22 strictly correlated electrons in a harmonic dot

In the continuous plane, 22 electrons have the angle-averaged density ρ of oscillator orbitals of unit length, with four internal states. By radial nodes and angular momentum, the occupations are 4 in (0, 0), 8 in (0, 1), 4 in (1, 0) and 6 in (0, 2). Pairs at distance d repel with w = 1/d. V is the least mean repulsion of any plan, a joint distribution of the 22 positions with density ρ.

Bounds on V and on integrals are rounded outwards (lower ones down, upper ones up), and percentages come from the printed numbers unless stated otherwise. The tangent's constant term is rounded down.

For a closed-form bound, project each position stereographically to a unit vector X in three dimensions, with r = 1.1 on the equator. Then 1/d = cc′/|X − X′| for c² = 2.2/(1.21 + r²). By its tangent in |X − X′|² near 1.45², 1/|X − X′| is at least 0.7064 + 0.328 X·X′. The pair sums are squares of Σc and ΣcX less self-terms, and a mean square is at least the squared mean. With ∫ρc ≥ 19.18, ∫ρc² ≤ 17.76 and |∫ρcX| ≥ 0.08, this gives V ≥ ½[0.7064(19.18² − 17.76) + 0.328(0.08² − 17.76)] ≥ 120.

Upper bounds. The mean number N(r) within r is 1, 2, … at r = 0.364, 0.530, 0.664, 0.782, 0.887, 0.983, 1.07, 1.15, 1.23, 1.31, 1.38, 1.45, 1.53, 1.60, 1.68, 1.76, 1.85, 1.94, 2.06, 2.20, 2.42. Cut ρ into 2200 thin annuli of equal weight, deal them into 100 equally likely configurations, optimize each one's angles and rotate it at random. Placing electrons at N(r) = t, 1 + t, 2 + t, … for 0 < t < 1 gives V ≤ 145.026, the zigzag t, 2 − t, 2 + t, 4 − t, 4 + t, … gives 144.954, and annealing the deal gives 144.800 (14 s).

Lower bounds. Suppose w ≥ g = u(r) + u(r′) + Σ_{l≤L} K_l(r, r′) cos lθ at all radii and mutual angles θ, where each kernel K_l is positive semidefinite. Summed over all pairs and self-pairs, its term is a sum of squared multipole moments, which average at least those of ρ (zero for l > 0). So V ≥ 21∫ρu + ½∬ρρK₀ − ½Σ∫ρK_l(r, r). A semidefinite program finds g in 22 radial splines, and interval arithmetic checks it everywhere, lowering it slightly where needed. Gaps to the best plan are relative to its repulsion:
L | unknowns | V ≥ | gap | time | g at r = r′ = 1.4
0 | 253 | 94.042 | 35% | 7 s | 0.357
1 | 506 | 122.127 | 16% | 11 s | 0.504 + 0.229 cos θ
2 | 759 | 133.714 | 7.7% | 8 s | 0.593 + 0.362 cos θ + 0.127 cos 2θ
3 | 1012 | 139.267 | 3.8% | 13 s | 0.654 + 0.454 cos θ + 0.202 cos 2θ + 0.076 cos 3θ
4 | 1265 | 142.060 | 1.9% | 14 s | 0.698 + 0.523 cos θ + 0.262 cos 2θ + 0.126 cos 3θ + 0.046 cos 4θ
6 | 1771 | 144.207 | 0.41% | 24 s | 0.755 + 0.617 cos θ + 0.338 cos 2θ + 0.190 cos 3θ + 0.102 cos 4θ + 0.048 cos 5θ + 0.018 cos 6θ
8 | 2277 | 144.656 | 0.099% | 29 s | 0.784 + 0.666 cos θ + 0.381 cos 2θ + 0.226 cos 3θ + 0.133 cos 4θ + 0.073 cos 5θ + 0.037 cos 6θ + 0.016 cos 7θ + 0.005 cos 8θ
12 | 3289 | 144.687 | 0.078% | 73 s | 0.789 + 0.674 cos θ + 0.389 cos 2θ + 0.234 cos 3θ + 0.139 cos 4θ + 0.079 cos 5θ + 0.042 cos 6θ + 0.020 cos 7θ + 0.008 cos 8θ + 0.002 cos 9θ
Terms of g under 0.0005 in size are left out.

So 144.687 ≤ V ≤ 144.800. What follows is uncertified. In the best plan, multipole fluctuations account for 2% of the unrounded gap (l = 0), 5% (l = 1), 4% (l = 2), 3% (l = 3), 4% (l = 4), 4% (l = 5) and 2% (l = 7). The rest is any other l, w − g on the plan's pairs, and discretization.

The bound's derivative approximates the Kantorovich potential v = δV/δρ; a trap −v would balance the repulsion. The last three columns are averages over the best plan, for an electron at r and for the count within r:
r | N(r) | ρ | v − v(2.8) | r² × outward force | distance to nearest neighbour | count's variance
0.16 | 0.20 | 2.5 | 10.8 | 0.03 | 0.68 | 0.2
0.28 | 0.60 | 2.4 | 10.7 | 0.13 | 0.70 | 0.2
0.65 | 2.89 | 1.9 | 9.73 | 1.34 | 0.70 | 0.3
0.91 | 5.23 | 1.8 | 8.80 | 3.31 | 0.73 | 0.9
1.1 | 7.33 | 1.7 | 7.99 | 5.45 | 0.76 | 0.6
1.3 | 9.89 | 1.6 | 7.01 | 8.75 | 0.78 | 1.3
1.5 | 12.63 | 1.5 | 5.92 | 12.82 | 0.81 | 0.4
1.6 | 13.98 | 1.3 | 5.35 | 14.76 | 0.82 | 0.8
1.8 | 16.48 | 1.0 | 4.21 | 18.09 | 0.85 | 1.1
2.1 | 19.33 | 0.56 | 2.65 | 21.09 | 0.96 | 0.6
2.6 | 21.49 | 0.12 | 0.624 | 22.66 | 1.2 | 0.2
2.8 | 21.78 | 0.055 | 0 | 22.72 | 1.4 | 0.2

How closely the rounded series for g follow w at r = r′ = 1.4 (rounded and not yet lowered, they can slightly exceed it):
θ | w | L = 1 | L = 2 | L = 4 | L = 12
15° | 2.736 | 0.725 | 1.053 | 1.542 | 2.022
30° | 1.380 | 0.702 | 0.970 | 1.259 | 1.366
45° | 0.933 | 0.666 | 0.849 | 0.933 | 0.929
60° | 0.714 | 0.619 | 0.711 | 0.680 | 0.714
75° | 0.587 | 0.563 | 0.577 | 0.540 | 0.585
90° | 0.505 | 0.504 | 0.466 | 0.482 | 0.505
105° | 0.450 | 0.445 | 0.389 | 0.448 | 0.450
120° | 0.412 | 0.390 | 0.349 | 0.409 | 0.413
150° | 0.370 | 0.306 | 0.343 | 0.353 | 0.370
180° | 0.357 | 0.275 | 0.358 | 0.357 | 0.358

Each program's dual is a relaxed pair distribution. In any plan 22 + 2⟨Σ_{i<j} cos lθ⟩ is a mean square, but these distributions need to keep it nonnegative only for l ≤ L:
l | L = 1 | L = 2 | L = 4 | L = 12 | plan
1 | 0.1 | 0.2 | 0.1 | 0.2 | 0.2
2 | −431 | 0.3 | 0.8 | 0.4 | 0.2
3 | 83 | −417 | 2.1 | 2.3 | 1.4
4 | 457 | 98 | 2.0 | 5 | 5
5 | −76 | 59 | −357 | 1.7 | 1.7
6 | −385 | 419 | 123 | 5 | 5